Two charged anyons with statistics parameter 1/2 in a trap, between two solvable couplings

Two anyons in a plane gain the phase exp(iπα), α = 1/2, on exchange, and their wavefunction vanishes at contact. They have H = ½(p₁² + p₂² + r₁² + r₂²) + V in oscillator units, with V = 6.5/r at distance r. E is the lowest level with relative angular momentum α and an unexcited centre of mass.

Bounds are rounded outwards (lower ones down, upper ones up), and λ's fraction of the way between the solvable couplings is rounded down. Relative errors come from the printed numbers.

Write the state as f(r) times the free r^(1/2) exp(−r²/4). On f, H = 5/2 + K + V, and means ⟨…⟩ have the weight r² exp(−r²/2). Here Krᵏ = k rᵏ − k(k + 1) rᵏ⁻². With V = λ/r and ε = E − 5/2, f = Σcₖrᵏ needs k(k + 1)cₖ = λcₖ₋₁ + (k − 2 − ε)cₖ₋₂, with c₀ = 1.

To end at degree 3 the series needs ε = 3, and then c₁ = (1/2)λ, c₂ = −1/2 + (1/12)λ², c₃ = −(1/8)λ + (1/144)λ³ and c₄ = 1/40 − (1/96)λ² + (1/2880)λ⁴. The largest zero of c₄, λ² = 15 + √153, λ ≈ 5.23157, gives the nodeless ground state f ≈ 1 + 2.616r + 1.781r² + 0.3404r³.

To end at degree 4 the series needs ε = 4, and then c₁ = (1/2)λ, c₂ = −2/3 + (1/12)λ², c₃ = −(13/72)λ + (1/144)λ³, c₄ = 1/15 − (5/288)λ² + (1/2880)λ⁴ and c₅ = (89/10800)λ − (7/8640)λ³ + (1/86400)λ⁵. The largest zero of c₅, λ² = 35 + √513, λ ≈ 7.59273, gives likewise f ≈ 1 + 3.796r + 4.137r² + 1.669r³ + 0.2198r⁴.

ε(λ) is concave, being a minimum of linear functions, and λ = 6.5 lies at least 0.53720 of the way from 5.23157 to 7.59273, so ε ≥ 3 + 0.53720 ≥ 3.537. The two exact states, used as trial states, give the tangents 3 + 1.26843 × 0.45039 ≤ 3.572 and 4 − 1.09273 × 0.40043 ≤ 3.563, whose slopes are their means of 1/r. The chord can be rescaled. Give the first problem 0.48 of the relative kinetic energy and 0.382 of the trap, and the second the rest. They use 5.23157(0.48³ × 0.382)^¼ + 7.59273(0.52³ × 0.618)^¼ ≈ 6.4942 of λ, so ε ≥ (9/2)√(0.48 × 0.382) + (11/2)√(0.52 × 0.618) − 3/2 ≥ 3.5447.

At λ = 6.5 itself, take ε = 3.517, the best from a scan, and stop at degree 4, working with exact coefficients and rounding only for display:
f ≈ 1 + 3.25r + 2.9347r² + 0.90792r³ + 0.072481r⁴
(K + V − 3.517)f ≈ 0.001728r³ + 0.03501r⁴.
Both are positive, so Barta gives ε ≥ 3.517.
With 3.809 and degree 3:
f ≈ 1 + 3.25r + 2.886r² + 0.80248r³
(K + V − 3.809)f ≈ −0.004659r² − 0.6492r³.
Their signs differ everywhere, so the mean energy is lower and ε ≤ 3.809.

⟨Krᵏ⟩ = 0 and ⟨r⟩ = μ = 2√(2/π) ≈ 1.595769 give ⟨r²⟩ = 3, ⟨r³⟩ = 4μ, ⟨r⁴⟩ = 15, ⟨r⁵⟩ = 24μ, ⟨r⁶⟩ = 105, ⟨r⁷⟩ = 192μ and ⟨r⁸⟩ = 945. So Barta's unrounded f has ⟨f²⟩ ≈ 812.54, mean 3.517 + 0.0348276 and variance 0.0002584. The series ends at degree 5 with one change of sign at λ ≈ 5.693, where the second level is therefore at least 5, and it rises with λ, so Temple subtracts 0.0002584/(5 − 3.5518276).

Against the estimate ε ≈ 3.55168365 from 14 powers:
method | ε | relative error
chord | ≥ 3.537 | 0.41%
rescaled chord | ≥ 3.5447 | 0.20%
series of degree 4 | ≥ 3.517 | 0.98%
Temple | ≥ 3.551649 | 0.00098%
better tangent | ≤ 3.563 | 0.32%
series of degree 3 | ≤ 3.809 | 7.2%
mean of Barta's f | ≤ 3.55183 | 0.0041%
Hence 6.051649 ≤ E ≤ 6.05183.